An electron in a layer with a magnetic field and a Neumann wall: local-energy bounds

In effective atomic units, H = −½ d²/dz² + 0.125(z − 1.5)² acts in the 1D continuum region 0 < z < 3, with ∂ψ/∂z = 0 at z = 0 and ψ = 0 at z = 3. A magnetic field B = 0.5 lies in the plane of the walls, and the momentum along them centres its parabola at z = 1.5. Bound E, the lowest level, from both sides.

Bounds, including intermediate ones, are rounded outwards (lower ones down, upper ones up). Gaps and shortfalls come from the printed numbers.

Since 9/32 − 0.375z + 0.125z² ≥ 0, and the lowest level without it is at least 0.137, E ≥ 0.1370.

Put z = 3x and write ψ = f(x). On 0 < x < 1,
  Hf = [−16f″ + (81 − 324x + 324x²)f]/288.
The boundary conditions are f′(0) = 0 and f(1) = 0. If f > 0 inside, E lies between the extremes of the local energy e = Hf/f (Barta). For e to stay finite, f needs f″(1) = 0.

Degree 3 allows:
  f = (1 − x)(2 + 2x − x²) = 2 − 3x² + x³,
  f′ = −6x + 3x²,
  f″ = −6 + 6x,
  288·Hf = 258 − 744x + 405x² + 1053x³ − 1296x⁴ + 324x⁵,
  e = (86 − 162x − 27x² + 324x³ − 108x⁴)/(192 + 192x − 96x²).
Expand both polynomials in x^j(1 − x)^(4 − j):
j | numerator | denominator | ratio
0 | 86 | 192 | 0.448
1 | 182 | 960 | 0.190
2 | 3 | 1632 | 0.002
3 | 128 | 1152 | 0.111
4 | 113 | 288 | 0.392
The denominators are positive, so f has no other zero and e is a weighted mean of the ratios. Rows 2 and 0, rounded outwards, prove 0.001 ≤ E ≤ 0.448. Subdivision sharpens that to 0.120 ≤ E ≤ 0.448, with e least near x = 0.52.

Degree 9 does better:
  f = (1 − x)(21 + 21x + 31x² − 40x³ + x⁴ − 33x⁵ + 69x⁶ − 40x⁷ + 8x⁸) = 21 + 10x² − 71x³ + 41x⁴ − 34x⁵ + 102x⁶ − 109x⁷ + 48x⁸ − 8x⁹,
  f′ = 20x − 213x² + 164x³ − 170x⁴ + 612x⁵ − 763x⁶ + 384x⁷ − 72x⁸,
  f″ = 20 − 426x + 492x² − 680x³ + 3060x⁴ − 4578x⁵ + 2688x⁶ − 576x⁷,
  288·Hf = 1381 + 12x − 258x² + 1889x³ − 19395x⁴ + 34206x⁵ − 10446x⁶ − 43677x⁷ + 72252x⁸ − 51516x⁹ + 18144x¹⁰ − 2592x¹¹,
  e = (1381 + 1393x + 1135x² + 3024x³ − 16371x⁴ + 17835x⁵ + 7389x⁶ − 36288x⁷ + 35964x⁸ − 15552x⁹ + 2592x¹⁰)/(6048 + 6048x + 8928x² − 11520x³ + 288x⁴ − 9504x⁵ + 19872x⁶ − 11520x⁷ + 2304x⁸).
Expand both polynomials in x^j(1 − x)^(10 − j):
j | numerator | denominator | ratio
0 | 1381 | 6048 | 0.22834
1 | 15203 | 66528 | 0.22852
2 | 75817 | 335520 | 0.22597
3 | 227972 | 1003392 | 0.22720
4 | 443599 | 1947744 | 0.22775
5 | 570203 | 2536416 | 0.22481
6 | 501817 | 2230560 | 0.22497
7 | 296330 | 1309248 | 0.22634
8 | 111796 | 494208 | 0.22621
9 | 24612 | 109440 | 0.22489
10 | 2502 | 10944 | 0.22862
Rows 5 and 10, rounded outwards, prove 0.22480 ≤ E ≤ 0.22862. Subdivision sharpens that to 0.22578 ≤ E ≤ 0.22862, with e least near x = 0.63.

The next level is Δ ≈ 1.10 higher. Polynomials fitted to flatten e about a numerical solution's energy, checked exactly, give:
degree | lower | upper | gap/Δ | seconds
5 | 0.200 | 0.249 | 0.045 | 0.008
7 | 0.2250 | 0.2288 | 0.0035 | 0.01
9 | 0.22678 | 0.22697 | 1.7e-4 | 0.01
11 | 0.2268739 | 0.2268804 | 5.9e-6 | 0.02
14 | 0.226877127 | 0.226877150 | 2.1e-8 | 0.03

At E ≈ 0.22688 the eigenfunction's series begins 1 + 0.489x² − 3.38x³ + 1.73x⁴ − 0.661x⁵, and f/21 begins 1 + 0.476x² − 3.38x³ + 1.95x⁴ − 1.62x⁵. The printed f of degree 9 has ⟨z⟩ ≈ 0.9567, against 0.9576 for the eigenfunction (both uncertified). Its bounds are 0.0026 Δ apart, while its mean energy is only 4.6e-7 Δ above E (from unrounded values). The comparison bound falls short of the best upper bound by 0.082 Δ (potential's minimum).

Local-energy bounds on the same level as the outer wall moves:
outer wall's z | lower | upper
2.1 | 0.3961 | 0.3962
2.7 | 0.2646 | 0.2647
3 | 0.2268 | 0.2269
3.9 | 0.1720 | 0.1721